Temple's bound for an excited level of H₈⁷⁺ as a piece of the square lattice

Nuclei 1–8, each of charge 1, are fixed in the xy plane at (0,1), (1,0), (1,1), (2,1), (2,2), (3,2), (3,3) and (4,2), in units of 0.8. An electron in ℝ³, at distances r₁, …, r₈ from them, has H = −½Δ − 1/r₁ − … − 1/r₈ in atomic units. We enclose the lowest level E that transforms like z under C₂h, about the centroid, from a trial function's mean ⟨H⟩ and variance σ².

Bounds are rounded outwards (lower ones down, upper ones up), and gaps come from the printed numbers. Each basis's ⟨H⟩ and Eckart's numerator are rounded up, and ρ and Eckart's denominator down.

The point group C₂h makes the sites within {1,8}, {2,7}, {3,6} and {4,5} equivalent. The distances, which the sums use unrounded, are
site | to 1 | to 2 | to 3 | to 4 | to 5 | to 6 | to 7 | to 8 | others' charge/distance, summed
1 | 0 | 1.13 | 0.8 | 1.6 | 1.79 | 2.53 | 2.88 | 3.30 | 4.36
2 | 1.13 | 0 | 0.8 | 1.13 | 1.79 | 2.26 | 2.88 | 2.88 | 4.71
3 | 0.8 | 0.8 | 0 | 0.8 | 1.13 | 1.79 | 2.26 | 2.53 | 6.03
4 | 1.6 | 1.13 | 0.8 | 0 | 0.8 | 1.13 | 1.79 | 1.79 | 6.01

All trial functions below have E's symmetry. If ρ is at most the next level of that symmetry, then ⟨(H−E)(H−ρ)⟩ ≥ 0, so E ≥ ⟨H⟩ − σ²/(ρ − ⟨H⟩) once ⟨H⟩ < ρ. Birman–Schwinger with N Sturmian shells on each of the 8 sites and a bounded tail certifies these floors under the first three such levels:
N | lowest | second | third | time
2 | −4.74 | −4.02 | −3.86 | 50 ms
4 | −3.82 | −2.41 | −2.20 | 30 ms
6 | −3.77 | −2.23 | −2.03 | 60 ms
8 | −3.76 | −2.21 | −2.01 | 0.1 s
12 | −3.76 | −2.21 | −2.00 | 3.6 s
13 | −3.753 | −2.204 | −1.995 | 5.6 s
So take ρ = −2.21.

Now give each site Gaussians with exponents 0.03×2.5ʲ, j = 0–16 for p, 0–7 for d and 2–5 for f, and keep their combinations of that symmetry; the interval integrals take 45 s. Temple uses the Ritz vector, and Lehmann's bound is Temple's maximized over the basis, which grows in j or in angular momentum, whichever gives the smaller σ². The split is the percentage of σ² within 0.06 of a site, from 0.06 to 0.6, and beyond 0.6 (uncertified).
basis | size | ⟨H⟩ | σ² ≤ | split | Temple | Lehmann | its gap/(−E)
p, j≤4 | 20 | −3.7425 | 0.118 | 1/71/28 | −3.820 | −3.788 | 1.2%
p, j≤6 | 28 | −3.75081 | 0.0186 | 4/61/35 | −3.7629 | −3.7586 | 0.21%
pd, j≤6 | 84 | −3.75209 | 0.00711 | 9/74/17 | −3.7568 | −3.7561 | 0.11%
pd, j≤8 | 100 | −3.752131 | 0.00188 | 12/34/54 | −3.75336 | −3.75307 | 0.025%
pdf, j≤8 | 148 | −3.752250 | 0.000562 | 49/38/13 | −3.75262 | −3.75258 | 0.0088%
pdf, j≤11 | 160 | −3.7522515 | 0.000139 | 4/43/53 | −3.752342 | −3.752325 | 0.0020%
pdf, j≤16 | 180 | −3.7522515 | 0.000136 | 2/44/54 | −3.752340 | −3.752321 | 0.0019%
In the last row Temple's bound is 0.000136/1.54 ≈ 8.8×10⁻⁵ under ⟨H⟩, and beats the Sturmian floor −3.753.

Raising the top exponent from 46 to 715 divides σ² by 4.0 and lifts Temple's bound by 0.00028, while the unrounded ⟨H⟩ moves by 7×10⁻⁷. In the row p, j≤4, Lehmann's vector cuts Temple's error, measured from −3.7522515, 1.9-fold although only 69% of it is the wanted state; 30% is the last row's second Ritz state, at −2.20.

Leaving out some of the 180 functions moves the two unrounded bounds as follows:
left out | ⟨H⟩ rises by | Lehmann falls by
j>8 | 6.5×10⁻⁷ | 0.00026
exponents up to 0.075 | 2.0×10⁻⁶ | 8.3×10⁻⁶
d | 0.00022 | 0.0012
f | 0.00012 | 0.00051
those on {1,8} | 5.6×10⁻⁵ | 0.00089
those on {2,7} | 0.00021 | 0.0026
those on {3,6} | 0.00059 | 0.0085
those on {4,5} | 0.0012 | 0.0057

The second level's floor from N = 2, −4.02, is under E itself and can't serve as ρ. With ρ = −2.41 from N = 4, Temple's last gap would be 0.00010 in place of 8.8×10⁻⁵. Lehmann's method with two levels under ρ = −2 gives E ≥ −3.752313. Its floor for the second level of this symmetry, with the second Ritz value, puts that level in [−2.20334, −2.20285], which is [1.54891, 1.54947] above E. By Eckart's inequality, at most (⟨H⟩ − E)/(ρ − E) ≤ 6.2×10⁻⁵/1.54 ≤ 4.1×10⁻⁵ of the last Ritz vector's squared norm lies outside the true state. Altogether −3.752313 ≤ E ≤ −3.7522515.